Bounding an observable with 2-RDM conditions: 8 electrons in 6 orbitals of the molecule C#CN(C)N with its C2–N3–N5–H10 dihedral at 0°

The molecule C₃H₆N₂ (SMILES C#CN(C)N, with its heavy atoms numbered from the left), turned about its N3–N5 bond so that the dihedral C2–N3–N5–H10 is 0° (from 50°). Bond lengths in Å: C2–N3 1.34; N3–N5 1.42. We keep 8 electrons in 6 localized RHF/6-31G orbitals, and freeze the other 30. Filled in the mean field: 1 = σ(C2–N3), 2 = σ(N3–N5), 3 = sp(N3), 4 = sp(N5). Empty: 5 = σ*(N3–N5), 6 = σ*(C2–N3).

H = Σ h_pq E_pq + ½ Σ (pq|rs)(E_pq E_rs − δ_qr E_ps), where E_pq = a_p†a_q + b_p†b_q, and a and b annihilate up and down electrons. Our bounds are for this finite model, defined by these rounded integrals, with h_pq = h_qp, (pq|rs) = (qp|rs) = (rs|pq) and all others zero. Repulsion integrals under 12 were replaced by their mean field. All energies are in millihartree.
h11 = −4262, h22 = −4470, h33 = −3793, h44 = −3303, h55 = −3587, h66 = −3065, h12 = −177, h13 = −106, h14 = 30, h15 = −107, h16 = 550, h23 = −78, h24 = −136, h25 = −261, h26 = 45, h34 = 51, h35 = −48, h36 = 25, h45 = 154, h46 = −9, h56 = 3
(11|11) = 786, (11|22) = 459, (11|33) = 548, (11|44) = 267, (11|55) = 466, (11|66) = 729, (22|22) = 735, (22|33) = 510, (22|44) = 499, (22|55) = 696, (22|66) = 468, (33|33) = 684, (33|44) = 292, (33|55) = 515, (33|66) = 553, (44|44) = 732, (44|55) = 527, (44|66) = 268, (55|55) = 711, (55|66) = 479, (66|66) = 729
(12|12) = 21, (13|13) = 49, (15|15) = 24, (16|16) = 174, (23|23) = 34, (24|24) = 29, (25|25) = 191, (26|26) = 20, (35|35) = 29, (36|36) = 31, (45|45) = 34, (56|56) = 26
(11|12) = 14, (11|16) = −44, (11|23) = −14, (11|25) = 127, (11|26) = −31, (11|35) = −17, (11|36) = −23, (11|45) = −20, (11|46) = 14, (22|12) = 29, (22|15) = 36, (22|16) = −108, (22|23) = 13, (22|24) = 16, (22|25) = 17, (22|35) = 21, (22|36) = 17, (22|45) = −34, (33|13) = 38, (33|16) = −129, (33|23) = 27, (33|25) = 141, (33|35) = 15, (33|36) = −13, (33|45) = −23, (33|56) = 24, (44|15) = 25, (44|16) = −36, (44|24) = 31, (44|25) = −137, (44|35) = 13, (44|45) = −12, (44|46) = −20, (55|12) = 20, (55|15) = 28, (55|16) = −120, (55|35) = 17, (55|36) = 12, (55|45) = −25, (66|16) = −43, (66|25) = 136, (66|26) = −22, (66|36) = −17, (66|45) = −21, (66|46) = 14
(12|15) = 20, (12|16) = −16, (12|25) = 15, (12|26) = −14, (12|56) = −17, (13|23) = 13, (13|36) = −26, (15|26) = −14, (15|56) = −20, (16|25) = −58, (16|56) = −13, (23|35) = 28, (24|25) = −12, (24|45) = −27, (26|56) = 20

We want two-sided bounds on A = E52, the one-electron density matrix element between σ(N3–N5) and σ*(N3–N5), in the lowest singlet. Which conditions matter for it? The variational 2-RDM (two-electron reduced density matrix) lower bound, or bootstrap, is a semidefinite program. Its unknowns are the one- and two-body moments (expectation values), and it minimizes ⟨H⟩ under conditions that the true state meets. The moments that it finds, the minimizer, need not be those of any state. They can be taken real, and averaged over spin rotations. We start with the sum rules ⟨N⟩ = 8, ⟨E_pq N⟩ = 8⟨E_pq⟩ and ⟨S²⟩ = 0, and with ⟨O†O⟩ ≥ 0 for every O that removes two electrons (the P condition), adds two (Q) or moves one (G). To bound A, we minimize ⟨A⟩ or ⟨−A⟩ instead, with the ceiling ⟨H⟩ ≤ −18721.89, which is just above the energy of CI in the configurations 222200, 202220, 022202, 112211, 222020, 220220, 220202, 212120, 211220, 112220, 002222 and 022220. We build several such CI states with the help of the exact eigenvector, and pick one with a small error. At each step we try further conditions, going on to larger ones, up to a limit, if none gains much. We shortlist them by their results, and from that list keep the cheapest that narrows the range at least nine tenths as much as the best. Tables also give the gain in the energy bound.

For orbital 1, say, n1 = E11, m1 = 2 − n1, S1 is its spin, and z1, s1 and d1 project on zero, single and double occupation. A configuration lists the number of electrons in each orbital. We compare with a trial state, here the lowest singlet eigenvector, at −18722.260. Its main configurations, with their weights rounded down, are 222200 98.2%, 202220 0.97%, 022202 0.48%, 112211 0.13%, 222020 0.05%, 220220 0.03%. Numbers are computed in floating point unless they are called proved. Proved bounds are rounded outwards. Unproved energies and gains can be off by 1 in their last digit, as we round them so that they add up. Working uses the printed numbers, an expectation value given without working uses the unrounded moments, and a 0 may be a small number rounded.

The trial state has ⟨A⟩ = 0.0025. Adding λA to H, made Hermitian, would change its energy by λ⟨A⟩ − ½χλ² to second order, with χ = 0.74 per hartree. So actual states with a small extra energy g can shift ⟨A⟩ by about √(2χg). P, Q and G bound the energy by −18723.609, which is g = 1.719 below the ceiling, and that suggests a range of ±0.0504. Diagonalizing H + λA for all λ shows that actual singlet states within that g shift it by −0.0504 and +0.0505 at most.

Step 1. The range is −0.0480 to 0.0529, a width of 0.1009. We always look at the end that is further from the trial state's value. Here that is the lower end, the minimizer of ⟨A⟩. We show a few of the moments, rounded, in units of 10⁻⁵. We mostly pick ones that differ a lot from the trial state's, or that A or a test below depends on.
moment | meaning | trial state | minimizer
z1 | σ(C2–N3) empty | 498 | 551
n5n6 | electrons in σ*(N3–N5) times electrons in σ*(C2–N3) | 171 | 612
S1·S5 | spin correlation of σ(C2–N3) and σ*(N3–N5) | 33 | 62
S2·S5 | spin correlation of σ(N3–N5) and σ*(N3–N5) | −81 | −177
E52 | an electron from σ(N3–N5) to σ*(N3–N5) | 254 | −4800
E61² | a pair from σ(C2–N3) to σ*(C2–N3) | −13974 | −14560
E52n5 | an electron from σ(N3–N5) to σ*(N3–N5), times electrons in σ*(N3–N5) | −37 | 552
Against the trial state, the minimizer changes the terms of H that move no electrons by +3.17. Among the others, it saves most on moving a pair from σ(C2–N3) to σ*(C2–N3) (−1.02), then a pair from σ(N3–N5) to σ*(N3–N5) (−0.54), then two electrons from σ(C2–N3) and σ(N3–N5) to σ*(N3–N5) and σ*(C2–N3) (−0.46).
With K = n5 + n6 electrons excited, ⟨K(K − 1)⟩/⟨K⟩ would be 1 for double excitations alone. It is 1.02 in the trial state and 1.21 in the minimizer, whose excitations come in larger bunches.

In the first two steps we search separately for broken equations ⟨[H, E_pq]⟩ = 0, and may reserve a numbered test for one of them, even if other kinds of test promise more. To find the other numbered tests, we scan thousands of simple inequalities at the minimizer, and pick a few that it breaks, favouring short ones with a large estimated gain. For contrast, we sometimes add one that it meets.

(1) An eigenstate's energy doesn't change to first order when σ(N3–N5) is rotated into σ*(N3–N5), so ⟨[H, E52]⟩ = 0. We write out the commutator's largest terms, with the moments as plain numbers, and add the others last.
⟨[H, E52]⟩ = ⟨1303 E52 − 6 − 17 E52² + 252 n6 − 234 m1 − 367 E52n5 − 343 E52m2 + …⟩ = 1303(−0.048) − 6 − 17(−0.19973) + 252(0.01288) − 234(0.01221) − 367(0.00552) − 343(0.00525) + 2.001 ≈ −66.586, which is impossible.

(2) The spin of σ*(N3–N5) can couple to σ(C2–N3) only while that holds one electron, and S1·S5 is −¾ in a singlet and ¼ in a triplet. So S1·S5 ≤ ¼ s1.
⟨¼ s1 − S1·S5⟩ = ¼(118) − 62 = −32.5, which is impossible. The trial state gives 5.9.

(3) W = 3 S1·S6 + 2 S1·S2 vanishes unless σ(C2–N3) has an unpaired electron. If only orbital 6 has one too, W ≥ −9/4, and if only 2 has, W ≥ −3/2. If both have, W is 5/4 in the quartet and −5/4 ± ½√7 in the doublets. So, rounding down, W ≥ −(21/8) s1.
⟨(21/8) s1 + 3 S1·S6 + 2 S1·S2⟩ = (21/8)(118) + 3(−73) + 2(−78) ≈ −65, which is impossible. The trial state gives 31.

Erdahl's T1 condition is ⟨O†O + OO†⟩ ≥ 0 for any sum O of products of three annihilators. The three-body terms cancel. T2 is like T1, but for products of a creator followed by two annihilators. T2′ extends T2 by letting each of its two squares add its own single annihilators, on any of the same orbitals, to O. Braces limit O to some orbitals. Three sets in braces give the orbitals for each of O's three factors. Doublet or quartet limits O to that spin. We can ask that a few orbitals have a positive reduced density matrix, with only the electron numbers and spins that the other orbitals can complete. Its higher moments are new unknowns, shared with any other condition on those orbitals. The Brillouin conditions are ⟨[H, E_pq]⟩ = 0, which holds in any eigenstate.
A condition's cost is its number of Lagrange multipliers: one for an equation or inequality, and r(r + 1)/2 for each spin block with r rows, which makes 2034 for P, Q and G.
To search for good orbitals for a type of condition, we estimate the gains of many choices for the end that we look at, solve with up to three of the most promising, and list the best for that end. Other candidates may just take the orbitals of a numbered test. In all we solve with 14 conditions, and list 10.
condition | cost | energy gain | least ⟨A⟩ | greatest ⟨A⟩ | width
(1) alone | 1 | 0.000 | −0.0090 | 0.0139 | 0.0229
(3) alone | 1 | 0.011 | −0.0477 | 0.0528 | 0.1005
Brillouin conditions | 15 | 0.000 | −0.0016 | 0.0066 | 0.0082
density matrix of {1,5} | 15 | 0.026 | −0.0475 | 0.0527 | 0.1002
(2) for every choice of orbitals | 30 | 0.025 | −0.0476 | 0.0526 | 0.1002
(3) for every choice of orbitals | 120 | 0.014 | −0.0477 | 0.0527 | 0.1004
T2′ on {1,2}†{1}{5,6} | 146 | 0.214 | −0.0445 | 0.0506 | 0.0951
quartet T2 on {1,2,6}†{1,5,6}{2,5,6} | 171 | 0.743 | −0.0354 | 0.0406 | 0.0760
T1 on {1,2,5,6} | 220 | 0.230 | −0.0442 | 0.0497 | 0.0939
doublet T2 on {1,2,5}†{1,6}{2,6} | 231 | 0.262 | −0.0440 | 0.0488 | 0.0928
The Brillouin conditions close 0% of the energy gap, but 92% of the range. We keep the Brillouin conditions.

Step 2. We look at the lower end, the minimizer of ⟨A⟩.
moment | meaning | trial state | minimizer
d5 | σ*(N3–N5) doubly occupied | 1109 | 1423
n5 | electrons in σ*(N3–N5) | 2361 | 2940
n5n6 | electrons in σ*(N3–N5) times electrons in σ*(C2–N3) | 171 | 763
E52 | an electron from σ(N3–N5) to σ*(N3–N5) | 254 | −156
E52² | a pair from σ(N3–N5) to σ*(N3–N5) | −19693 | −21752
⟨K(K − 1)⟩/⟨K⟩ is 1.30, against 1.02 in the trial state.

(4) The spin of σ*(N3–N5) can't pair fully with σ(N3–N5) and σ*(C2–N3) at once. They have spin j ≤ 1, and its product with a spin ½ is at least −(j + 1)/2. So S5·(S2 + S6) ≥ −s5.
⟨s5 + S2·S5 + S5·S6⟩ = 94 + (−59) + (−75) = −40, which is impossible. The trial state gives 3.2.

(5) The spin of σ(C2–N3) can couple to σ*(N3–N5) only while that holds one electron. So S1·S5 ≤ ¼ s5.
⟨¼ s5 − S1·S5⟩ = ¼(94) − 59 = −35.5, which is impossible. The trial state gives 2.6.

(6) X = m4 + n6 − m1 takes integer values, so X² ≥ X.
⟨X⟩ = ⟨m4 + n6 − m1⟩ = 62 + 1328 − 1283 = 107
⟨X²⟩ = ⟨m1 + m4 + n6 + 2 z1 + 2 z4 + 2 d6 − 2 m1m4 − 2 m1n6 + 2 m4n6⟩ = 1283 + 62 + 1328 + 2(590) + 2(9) + 2(588) − 2(18) − 2(2445) + 2(26) = 173
⟨½X(X − 1)⟩ = ½(173) − ½(107) = 33, so it holds. The trial state gives 110.

We solve with 12 conditions, and list 8.
condition | cost | energy gain | least ⟨A⟩ | greatest ⟨A⟩ | width
(5) alone | 1 | 0.017 | −0.0015 | 0.0066 | 0.0081
density matrix of {1,5} | 15 | 0.026 | −0.0014 | 0.0066 | 0.0080
quartet T2 on {1,2,6} | 45 | 0.082 | −0.0011 | 0.0062 | 0.0073
(4) for every choice of orbitals | 60 | 0.023 | −0.0014 | 0.0064 | 0.0078
density matrix of {1,4,6} | 91 | 0.022 | −0.0015 | 0.0066 | 0.0081
T1 on {1,5}{1,2,6}{2,5,6} | 181 | 0.206 | −0.0009 | 0.0062 | 0.0071
doublet T2 on {1,2,5}†{1,6}{1,5,6} | 300 | 0.427 | −0.0006 | 0.0060 | 0.0066
T2 on {1,2,5}†{1,6}{1,5,6} | 345 | 0.438 | −0.0005 | 0.0060 | 0.0065
We keep doublet T2 on {1,2,5}†{1,6}{1,5,6}.

Step 3. We look at the upper end, the minimizer of ⟨−A⟩. The unit is now 10⁻⁴.
moment | meaning | trial state | minimizer
d6 | σ*(C2–N3) doubly occupied | 53 | 61
m4 | holes in sp(N5) | 13 | 31
n5n6 | electrons in σ*(N3–N5) times electrons in σ*(C2–N3) | 17 | 61
E52 | an electron from σ(N3–N5) to σ*(N3–N5) | 25 | 60
E61E52 | electrons from σ(C2–N3) to σ*(C2–N3) and from σ(N3–N5) to σ*(N3–N5) | 679 | 781
⟨K(K − 1)⟩/⟨K⟩ is 1.24, against 1.02 in the trial state.

(7) W = S1·S6 − 3 S2·S6 vanishes unless σ*(C2–N3) has an unpaired electron. If only orbital 1 has one too, W ≥ −¾, and if only 2 has, W ≥ −¾. If both have, W is −½ in the quartet and ½ ± ½√13 in the doublets. So, rounding down, W ≥ −(11/8) s6.
⟨(11/8) s6 + S1·S6 − 3 S2·S6⟩ = (11/8)(15) + (−11) − 3(7) ≈ −11.4, which is impossible. The trial state gives 1.5.

(8) The spin of σ*(C2–N3) can't pair fully with σ(C2–N3) and σ*(N3–N5) at once. They have spin j ≤ 1. So S6·(S1 + S5) ≥ −s6.
⟨s6 + S1·S6 + S5·S6⟩ = 15 + (−11) + (−9) = −5, which is impossible. The trial state gives 0.3.

We solve with 16 conditions, and list 9.
condition | cost | energy gain | least ⟨A⟩ | greatest ⟨A⟩ | width
(8) for every choice of orbitals | 60 | 0.035 | −0.0006 | 0.0058 | 0.0064
(7) for every choice of orbitals | 120 | 0.038 | −0.0006 | 0.0058 | 0.0064
quartet T1 | 210 | 0.000 | −0.0006 | 0.0060 | 0.0066
T1 on {1,2,3,6} | 220 | 0.120 | −0.0005 | 0.0058 | 0.0063
density matrices of {1,2,6}, {2,3,6}, {2,4,6} and {2,5,6} | 364 | 0.447 | 0.0000 | 0.0051 | 0.0051
T1 on {1,2}{1,3,6}{2,3,5,6} | 480 | 0.171 | −0.0005 | 0.0056 | 0.0061
T2′ on {1,2,6} | 606 | 0.103 | −0.0004 | 0.0057 | 0.0061
T1 on {1,2,4,5,6} | 875 | 0.200 | −0.0003 | 0.0054 | 0.0057
T2 on {1,2,5,6}†{1,2}{1,5,6} | 1200 | 0.488 | 0.0000 | 0.0050 | 0.0050
We keep the density matrices of {1,2,6}, {2,3,6}, {2,4,6} and {2,5,6}.

Step 4. We look at the upper end, the minimizer of ⟨−A⟩.
moment | meaning | trial state | minimizer
m4 | holes in sp(N5) | 13 | 26
n5n6 | electrons in σ*(N3–N5) times electrons in σ*(C2–N3) | 17 | 43
E52 | an electron from σ(N3–N5) to σ*(N3–N5) | 25 | 51
E54² | a pair from sp(N5) to σ*(N3–N5) | −459 | −685
E51E62 | electrons from σ(C2–N3) to σ*(N3–N5) and from σ(N3–N5) to σ*(C2–N3) | −76 | −11

A triangle inequality says that the probabilities of an occupation pattern on three spin orbitals and of its opposite have a nonnegative sum.
We solve with 18 conditions, and list 10. From a long list like this one we also drop some at random, but never the best of all for that end.
condition | cost | energy gain | least ⟨A⟩ | greatest ⟨A⟩ | width
quartet T2 on {2,3,5} | 45 | 0.005 | 0.0000 | 0.0051 | 0.0051
T1 on {1,2}{3,5,6}{3,5,6} | 192 | 0.046 | 0.0000 | 0.0051 | 0.0051
quartet T1 | 210 | 0.000 | 0.0000 | 0.0051 | 0.0051
density matrices of {1,3,5}, {2,3,5} and {3,4,5} | 273 | 0.042 | 0.0001 | 0.0051 | 0.0050
all triangle inequalities | 440 | 0.000 | 0.0000 | 0.0051 | 0.0051
density matrices of {1,2,3,6} and {1,2,5,6} | 1014 | 0.407 | 0.0008 | 0.0043 | 0.0035
T2 on {1,2,5,6}†{1,2,6}{1,5,6} | 1896 | 0.196 | 0.0003 | 0.0047 | 0.0044
T1 on {2,3,6}{1,2,4,5}{1,3,4,5,6} | 2020 | 0.193 | 0.0003 | 0.0048 | 0.0045
all of T1 | 2695 | 0.248 | 0.0005 | 0.0046 | 0.0041
T2 on {1,2,3,5,6}†{1,2,3}{1,5,6} | 4475 | 0.267 | 0.0005 | 0.0046 | 0.0041
We keep the density matrices of {1,2,3,6} and {1,2,5,6}.

For comparison, we add whole conditions to P, Q and G in place of ours.
condition | cost | energy gap | width | width with the Brillouin conditions too
all of T1 | 2695 | 0.486 | 0.0712 | 0.0052
all of T2′ | 30201 | 0.006 | 0.0472 | 0.0031

For the conditions that we kept, the Lagrange multipliers write A and −A as constants plus terms with nonnegative expectation values (sum-of-squares certificates, too long to print). Rounding them and the trial state, checking in exact arithmetic and rounding the result outwards proves 0.0008 ≤ ⟨A⟩ ≤ 0.0043.